Quantum Max Cut on a graph with 9 vertices and 15 edges

On 9 qubits, hᵢⱼ = (1 − SWAPᵢⱼ)/2 projects on a singlet. Bound the top eigenvalue λ of Σ hᵢⱼ over the 15 edges 1–2, 1–5, 1–7, 2–3, 2–5, 3–4, 3–9, 4–5, 4–9, 5–6, 5–8, 6–7, 6–9, 7–8, 8–9.

Bounds are rounded outwards (lower ones down, upper ones up). Percentages come from the printed bounds, and the share of λ that the matching achieves is rounded down.

Any state's score bounds λ from below. A maximum cut, {1,3,4,6,8} | {2,5,7,9}, misses 2–5, 3–4, and scores 13/2 as a product state. Singlets on the matching 2–3, 4–9, 5–8, 6–7 leave 1/4 on the other edges, and score 4 + 11/4 = 6.75.

From above, a star of d edges has Σh ≤ (d+1)/2, so the positive parts of 2⟨h⟩ − 1 form a fractional matching. Its dual, yᵢ + yⱼ ≥ 1 with y = 1/2 on every vertex, gives λ ≤ (15 + 4.5)/2 = 9.75.

Squares of Hermitian operators are nonnegative, and expand by h² = h and {hᵢⱼ, hᵢₖ} = (hᵢⱼ + hᵢₖ − hⱼₖ)/2.
  (4 − 3h₂₃ − 2h₃₄ − h₃₉)² = 16 − 10.5h₂₃ − 8h₃₄ − 4.5h₃₉ − 3h₂₄ − 1.5h₂₉ − h₄₉, weight 7
  (2 − (h₄₅ + h₅₆ + h₅₈))² = 4 − 2(h₄₅ + h₅₆ + h₅₈) − 0.5(h₄₆ + h₄₈ + h₆₈), weight 36
  (2 − (h₁₇ + h₆₇ + h₇₈))² = 4 − 2(h₁₇ + h₆₇ + h₇₈) − 0.5(h₁₆ + h₁₈ + h₆₈), weight 36
  (6 − h₃₉ − 2h₄₉ − 3(h₆₉ + h₈₉))² = 36 − 7h₃₉ − 13h₄₉ − 18(h₆₉ + h₈₉) − h₃₄ − 1.5(h₃₆ + h₃₈) − 3(h₄₆ + h₄₈) − 4.5h₆₈, weight 4
  (3 − 2(h₁₂ + h₁₅ + h₂₅))² = 9 − 6(h₁₂ + h₁₅ + h₂₅), weight 12
  (3 − 2(h₃₄ + h₃₉ + h₄₉))² = 9 − 6(h₃₄ + h₃₉ + h₄₉), weight 2
The weighted sum is ≥ 0, with constant 7×16 + 36×4 + 36×4 + 4×36 + 12×9 + 2×9 = 670. Dropping non-edges, each coefficient of −h should reach 72:
  1–2: 12×6 = 72
  1–5: 12×6 = 72
  1–7: 36×2 = 72
  2–3: 7×10.5 = 73.5
  2–5: 12×6 = 72
  3–4: 7×8 + 4×1 + 2×6 = 72
  3–9: 7×4.5 + 4×7 + 2×6 = 71.5, short by 0.5
  4–5: 36×2 = 72
  4–9: 7×1 + 4×13 + 2×6 = 71, short by 1
  5–6, 5–8: 36×2 = 72
  6–7, 7–8: 36×2 = 72
  6–9, 8–9: 4×18 = 72
Since h ≤ 1, λ ≤ (670 + 1.5)/72 < 9.3264.

Diagonalization certifies 8.60637 ≤ λ ≤ 8.60638. Measured from the lower end, the stars are 13% off and these squares 8.4%. At level k of a hierarchy, a semidefinite program finds the best sum of squares of degree-k polynomials in Paulis or swaps:
  Pauli level 1 (29 moments): λ ≤ 12.5232, 46% off
  swap level 1 (281 moments): λ ≤ 8.7526, 1.7% off
  Pauli level 2 (281 moments, 0.1 s): λ ≤ 8.6523, 0.53% off
  swap level 1 plus products of two edges (851 moments, 1 s): λ ≤ 8.60638, <0.001% off

Uncertified ⟨h⟩ at swap level 1 (in brackets, the top eigenstate), for one edge of each symmetry class: 0.54 (0.37) on 1–2, 0.49 (0.54) on 1–5, 0.66 (0.69) on 1–7, 0.83 (0.91) on 2–3, 0.35 (0.37) on 2–5, 0.52 (0.40) on 3–4, 0.33 (0.32) on 3–9, 0.63 (0.66) on 4–5, 0.56 (0.60) on 4–9, 0.60 (0.59) on 5–6, 0.65 (0.63) on 6–7, 0.67 (0.66) on 6–9. The relaxation puts 12.143 on the 36 pairs within {1…9}, where a total spin ≥ 1/2 allows (9 − 1)(9 + 3)/8 = 12. That constraint alone gives 8.7172, closing 24% of the gap.

Total spin 9/2 scores 0. For each lower total spin S, the top eigenvalue, and its bound from swap level 1 with ⟨hS²⟩ = S(S+1)⟨h⟩ imposed:
  S = 7/2, irrep [8,1], dimension 9 − 1 = 8: 3.407; bound 3.408
  S = 5/2, irrep [7,2], dimension 36 − 9 = 27: 5.858; bound 5.941
  S = 3/2, irrep [6,3], dimension 84 − 36 = 48: 7.552; bound 7.728
  S = 1/2, irrep [5,4], dimension 126 − 84 = 42: 8.606; bound 8.709
Only S = 1/2 has a bound reaching λ.

By the printed squares alone, the matching achieves 6.75/9.3264 ≥ 72.3% of λ. With an integral matching the star formula would read (15 + 4)/2 = 9.5, and the squares prove that too.